Weighted clusters for the spin-1/2 Heisenberg model on a modulated diamond lattice, J = (1, −0.2, 0.8)

Spins 1/2 sit on an infinite diamond lattice with a periodic pattern of couplings. Its 3D cell has four sites (A1 to A4), and A2(0,1,0) is A2 shifted by (0,1,0) cells. Each cell's eight bonds form three symmetry classes:
class 1, J₁ = 1: A1–A4, A2–A3 (making dimers)
class 2, J₂ = −0.2: A1–A2, A1–A2(0,1,0), A3–A4(0,0,−1), A3–A4(0,−1,−1) (making chains)
class 3, J₃ = 0.8: A1–A4(1,0,0), A2–A3(1,0,0) (making dimers)
H = Σ J Sᵢ·Sⱼ counts each bond once, with ħ = 1. Bound the ground-state energy per site, e.

Bounds are rounded outwards (lower ones down, upper ones up). Gaps and percentages come from the printed numbers.

Let c₁, c₂, c₃ be the means of ⟨S·S⟩ over each class. Then e = 0.5 c₁ − 0.2 c₂ + 0.4 c₃. Adding angular momenta shows c₁ ≥ −3/4 on a bond, −c₂ ≥ −1/4 on a bond and c₁ + c₃ ≥ −1 on a two-arm star (A1, A4, A4(1,0,0)). Multiplying by 0.1, 0.2 and 0.4 and summing gives e ≥ −0.5250.

Any state bounds e from above. These repeat a unit along the given cell vectors, perhaps with commuting or disjoint gates on top, so that interval arithmetic can evaluate them on the infinite lattice.
optimized unit | repeated by | e ≤
four unentangled spins | (1,0,0) (0,1,0) (0,0,1) | −0.275 + 10⁻⁶
four spins with 8 commuting gates exp(−iθSᶻSᶻ), one a bond, in local axes | (1,0,0) (0,1,0) (0,0,1) | −0.3985
two 12-site clusters | (2,−1,0) (1,1,1) (1,1,−1) | −0.4099
two 12-site clusters joined by two 4-site gates | (2,−1,0) (1,1,1) (1,1,−1) | −0.4162

For Anderson's cluster bound, spread one cell's total couplings, 2 for c₁, −0.8 for c₂ and 1.6 for c₃, over the matching terms in a cluster, to make an operator W. Averaged over its symmetry copies, ⟨W⟩ = 4e in the ground state, so e ≥ λ/4 for its lowest eigenvalue λ. The weights can be tuned, and other terms added with weights that cancel over equivalent places, since neither changes that average. These are six of 50 clusters tried with tuned weights, each the best trade-off of bound and simplicity in its size range, except V, picked as a weaker contrast:
I, A1 with its four neighbours and two further sites: A1, A4, A4(1,0,0), A1(−1,0,0), A1(1,0,0), A2, A2(0,1,0)
II, a class-3 bond with its six neighbours and one further site: A1, A4(1,0,0), A1(1,0,0), A2, A2(0,1,0), A4, A3(1,0,1), A3(1,1,1), A1(−1,0,0)
III, a class-2 bond with four of its six neighbours and four further sites: A1, A2, A3, A4, A3(1,0,0), A4(1,0,0), A1(−1,0,0), A2(−1,0,0), A1(1,0,0), A2(1,0,0)
IV, a class-3 bond with its six neighbours and four further sites: A1, A4(1,0,0), A4, A1(1,0,0), A1(−1,0,0), A4(2,0,0), A4(−1,0,0), A1(2,0,0), A2, A2(0,1,0), A3(1,0,1), A3(1,1,1)
V, a hexagon with four of its twelve neighbours and two further sites: A1, A2, A1(0,−1,0), A4(1,−1,0), A3(1,0,1), A4(1,0,0), A4, A1(1,0,0), A4(0,−1,0), A1(1,−1,0), A2(1,0,0), A3(0,0,1)
VI, a class-3 bond with its six neighbours and eight further sites: A1, A4(1,0,0), A4, A1(1,0,0), A1(−1,0,0), A4(2,0,0), A4(−1,0,0), A1(2,0,0), A2, A2(0,1,0), A3(1,0,1), A3(1,1,1), A1(0,1,0), A1(0,−1,0), A4(1,1,0), A4(1,−1,0)

The table has certified lower bounds on e, with the number of free weights in brackets. The gap is from a row's best bound to the best trial state's energy, relative to that energy's magnitude, 0.4162.
cluster | sites | bonds by class | equal weights | tuned weights | added pair terms | added four-site terms | gap | seconds
I | 7 | 2+2+2 | −0.4726 | −0.4495 (2) | −0.4470 (5) | none free | 7.4% | <0.1
II | 9 | 2+4+2 | −0.4685 | −0.4495 (3) | −0.4443 (10) | −0.4443 (58) | 6.8% | 0.3
III | 10 | 4+3+4 | −0.4623 | −0.4445 (4) | −0.4428 (10) | −0.4424 (37) | 6.3% | 0.4
IV | 12 | 4+4+3 | −0.4559 | −0.4408 (2) | −0.4394 (7) | −0.4393 (25) | 5.6% | 0.6
V | 12 | 4+8+2 | −0.4712 | −0.4701 (1) | −0.4669 (5) | −0.4669 (13) | 12% | 0.3
VI | 16 | 4+8+5 | −0.5262 | −0.4405 (4) | −0.4355 (12) | not run | 4.6% | 19
On VI, tuned weights close 78% of the gap from −0.5262 and added pair terms 4.5%. The 10 sites of III beat the 12 of V by 0.0245.

Number the sites of IV from 1 to 12. Each row's terms share its weight evenly.
for | terms | equal weight | mean in a ground state of that W | tuned weight
c₁ | 1–3, 2–4 | 1 | −0.486 | 1.8
c₁ | 5–7, 6–8 | 1 | −0.620 | 0.2
c₂ | 1–9, 1–10, 2–11, 2–12 | −0.8 | 0.198 | −0.8
c₃ | 1–2 | 8/15 | −0.362 | 0.9
c₃ | 3–5, 4–6 | 16/15 | −0.343 | 0.7
Equal weights let c₁ be −0.620 on 5–7 but −0.486 on the equivalent 1–3. Tuning gives these two terms the weights 0.10 and 0.90, and both means become −0.555 in a mixture of the tuned W's lowest states. For total Sᶻ = 0, 1, 2, 3, 4, W's lowest levels are −1.7633, −1.7509, −1.7233, −1.6572, −1.5111, and no other sector goes below the least of them. With these rounded weights, interval Cholesky factorization proves W ≥ −1.7634, so e ≥ −0.4409. The table's −0.4408 comes from a separate certificate, with the weights tuned to seven decimals.

That optimum still tells apart operators that the lattice makes equivalent. Added terms equalize the set below, the best of up to four tried, using one of the five further free weights.
added terms | mean beforehand | weight
S·S on 3–11, 3–12, 4–9, 4–10 | 0.162 | −0.26
S·S on 5–9, 5–10, 6–11, 6–12 | 0.191 | 0.26
The five earlier weights are now 1.89, 0.11, −0.8, 0.87, 0.73. With this rounding, W ≥ −1.7578, so e ≥ −0.4395, a gain of 0.0014. The table's −0.4394 comes from a separate certificate, with all seven free weights tuned to seven decimals.

The best lower bound is the table's entry for VI with added pair terms, whose certificate isn't printed. So −0.4355 ≤ e ≤ −0.4162, which is 0.1412 to 0.1605 below the unentangled state's −0.275. Quantum Monte Carlo on 1536 sites at temperature 1/40 gives an uncertified −0.4200 ± 0.0001, 80% of the way from the lower bound to the upper.
uncertified mean | optimum of cluster VI | best trial state | difference × coefficient in e
c₁ | −0.5598 | −0.5692 | −0.0047
c₂ | 0.1377 | 0.0719 | 0.0132
c₃ | −0.3201 | −0.2931 | 0.0108
The last column adds up to 0.0193, which is cluster VI's gap.

Retuning cluster IV, without added terms, at other values of J₃ gives these bounds, beside its uncertified means:
J₃ | e ≥ | c₁ | c₂ | c₃
0.2 | −0.3878 | −0.72 | 0.10 | −0.06
0.4 | −0.3972 | −0.70 | 0.12 | −0.13
0.6 | −0.4140 | −0.64 | 0.14 | −0.21
1 | −0.4797 | −0.44 | 0.17 | −0.45
1.2 | −0.5300 | −0.34 | 0.15 | −0.55
1.6 | −0.6523 | −0.21 | 0.11 | −0.66
Used as a trial state at another J₃, the original ground state has energy e + (0.5 c₃)(J₃ − 0.8), which can't be below that row's bound. Since e ≤ −0.4162, J₃ = 1.2 gives c₃ ≥ (−0.5300 + 0.4162)/0.2 ≥ −0.569 and J₃ = 0.4 gives c₃ ≤ (−0.3972 + 0.4162)/(−0.2) ≤ −0.095.